Counting the levels of a sum of two powers

In the continuum in three dimensions, H = −∇² + V(r) (ħ = 1, mass ½), with V(r) = r^(3/2) − 0.2/r. For E = 13, 10 and 7, limit the number N(ℓ) of levels below E with angular momentum ℓ, and the total Σ(2ℓ + 1)N(ℓ).

Limits and their constants are rounded outwards to the digits shown (lower ones down, upper ones up), before being turned into whole counts. The tables' limits and the percentages come from the printed numbers.

In t = ln r, N(ℓ) counts the levels of −d²/dt² − q below −λ², where λ = ℓ + ½ and q = r²(E − V). At E = 13, q = 0.2r + 13r² − r^(7/2), which peaks at r ≈ 3.8 and vanishes at 5.54. As q ≤ 81.52 ≤ 9.5², only ℓ ≤ 8 can count (Hardy). Each nodal interval needs its own share of ∫q₊^p dt, where q₊ = max(q, 0) (Bargmann for p = 1, otherwise Glaser–Martin–Grosse–Thirring):
∫q₊ dt ≈ 86.259, times 1/2, gives N ≤ 43.13/λ
∫q₊² dt ≈ 4712.4, times 3/16, gives N ≤ 883.6/λ³
∫q₊⁴ dt ≈ 2.1542×10⁷, times 945/8192, gives N ≤ 2486000/λ⁷
∫√q₊ dt ≈ 14.990, times 2/π, gives N ≤ 9.55, as V is monotonic (Calogero–Cohn)
Solvable wells in t, with y ∝ r^b, give both limits. Morse's c + A(2y − y²) has ⌈(√A − √(λ² − c))/|b| − ½⌉ levels. A negative count means none. Interval arithmetic proves:
(a) Aimed at ℓ = 0, y = (r/3.8)² allows q ≥ 81(2y − y²), so N ≥ ⌈4.000 − λ/2⌉.
(b) Aimed at ℓ = 0, y = (r/3.8)^(3/2) allows q ≤ 0.01 + 83(2y − y²), so N ≤ ⌈5.574 − 2√(λ² − 0.01)/3⌉.
The table has the three integral limits that depend on λ, which are to be rounded down, and the lettered ones, which are to be rounded up. Then come the range that all the limits prove, Calogero and Cohn's included, and the true N from a validated node count.
ℓ | p=1 | p=2 | p=4 | (a) | (b) | proved | N
0 | 86.3 | 7070 | 319000000 | 3.75 | 5.25 | 4–6 | 4
1 | 28.8 | 262 | 146000 | 3.25 | 4.58 | 4–5 | 4
2 | 17.3 | 56.6 | 4080 | 2.75 | 3.91 | 3–4 | 3
3 | 12.4 | 20.7 | 387 | 2.25 | 3.25 | 3–4 | 3
4 | 9.59 | 9.70 | 66.6 | 1.75 | 2.58 | 2–3 | 2
5 | 7.85 | 5.32 | 16.4 | 1.25 | 1.91 | 2 | 2
6 | 6.64 | 3.22 | 5.08 | 0.75 | 1.25 | 1–2 | 1
7 | 5.76 | 2.10 | 1.87 | 0.25 | 0.58 | 1 | 1
8 | 5.08 | 1.44 | 0.78 | −0.25 | −0.09 | 0 | 0
The total, 120, is bracketed by 4 + 12 + 15 + 21 + 18 + 22 + 13 + 15 = 120 and 6 + 15 + 20 + 28 + 27 + 22 + 26 + 15 = 159. For ℓ ≤ 8, Bargmann alone allows 735, and all the integrals 334. Numerically, as λ rises from ½, N drops at λ ≈ 2.41, 4.32, 6.21 and 8.09. These have Σλ ≈ 21.03 and Σλ³ ≈ 863.6, which are 49% and 98% of their Lieb–Thirring limits, 43.13 and 883.6.

At E = 10, q = 0.2r + 10r² − r^(7/2), which peaks at r ≈ 3.2 and vanishes at 4.65. As q ≤ 44.43 ≤ 7.5², only ℓ ≤ 6 can count. The integrals are about 47.096, 1401.2, 1901800 and 11.126, so N ≤ 23.55/λ, 262.8/λ³, 219400/λ⁷ and 7.09.
(a) Aimed at ℓ = 0, y = (r/3.2)² allows q ≥ 44(2y − y²), so N ≥ ⌈2.816 − λ/2⌉.
(b) Aimed at ℓ = 0, y = (r/3.2)^(3/2) allows q ≤ 0.01 + 45(2y − y²), so N ≤ ⌈3.973 − 2√(λ² − 0.01)/3⌉.
ℓ | p=1 | p=2 | p=4 | (a) | (b) | proved | N
0 | 47.1 | 2110 | 28100000 | 2.56 | 3.65 | 3–4 | 3
1 | 15.7 | 77.9 | 12900 | 2.06 | 2.98 | 3 | 3
2 | 9.42 | 16.9 | 360 | 1.56 | 2.31 | 2–3 | 2
3 | 6.73 | 6.13 | 34.2 | 1.06 | 1.65 | 2 | 2
4 | 5.24 | 2.89 | 5.88 | 0.56 | 0.98 | 1 | 1
5 | 4.29 | 1.58 | 1.45 | 0.06 | 0.31 | 1 | 1
6 | 3.63 | 0.96 | 0.45 | −0.44 | −0.35 | 0 | 0
The total, 56, is bracketed by 3 + 9 + 10 + 14 + 9 + 11 = 56 and 4 + 9 + 15 + 14 + 9 + 11 = 62.

At E = 7, q = 0.2r + 7r² − r^(7/2), which peaks at r ≈ 2.5 and vanishes at 3.68. As q ≤ 19.56 ≤ 4.5², only ℓ ≤ 3 can count. The integrals are about 20.820, 272.25, 71564 and 7.4648, so N ≤ 10.41/λ, 51.05/λ³, 8256/λ⁷ and 4.76.
(a) Aimed at ℓ = 0, y = (r/2.5)² allows q ≥ 19(2y − y²), so N ≥ ⌈1.679 − λ/2⌉.
(b) Aimed at ℓ = 0, y = (r/2.5)^(3/2) allows q ≤ 0.01 + 20(2y − y²), so N ≤ ⌈2.482 − 2√(λ² − 0.01)/3⌉.
ℓ | p=1 | p=2 | p=4 | (a) | (b) | proved | N
0 | 20.9 | 409 | 1060000 | 1.42 | 2.16 | 2–3 | 2
1 | 6.94 | 15.2 | 484 | 0.92 | 1.49 | 1–2 | 2
2 | 4.17 | 3.27 | 13.6 | 0.42 | 0.82 | 1 | 1
3 | 2.98 | 1.20 | 1.29 | −0.08 | 0.15 | 0–1 | 0
The total, 13, is bracketed by 2 + 3 + 5 = 10 and 3 + 6 + 5 + 7 = 21.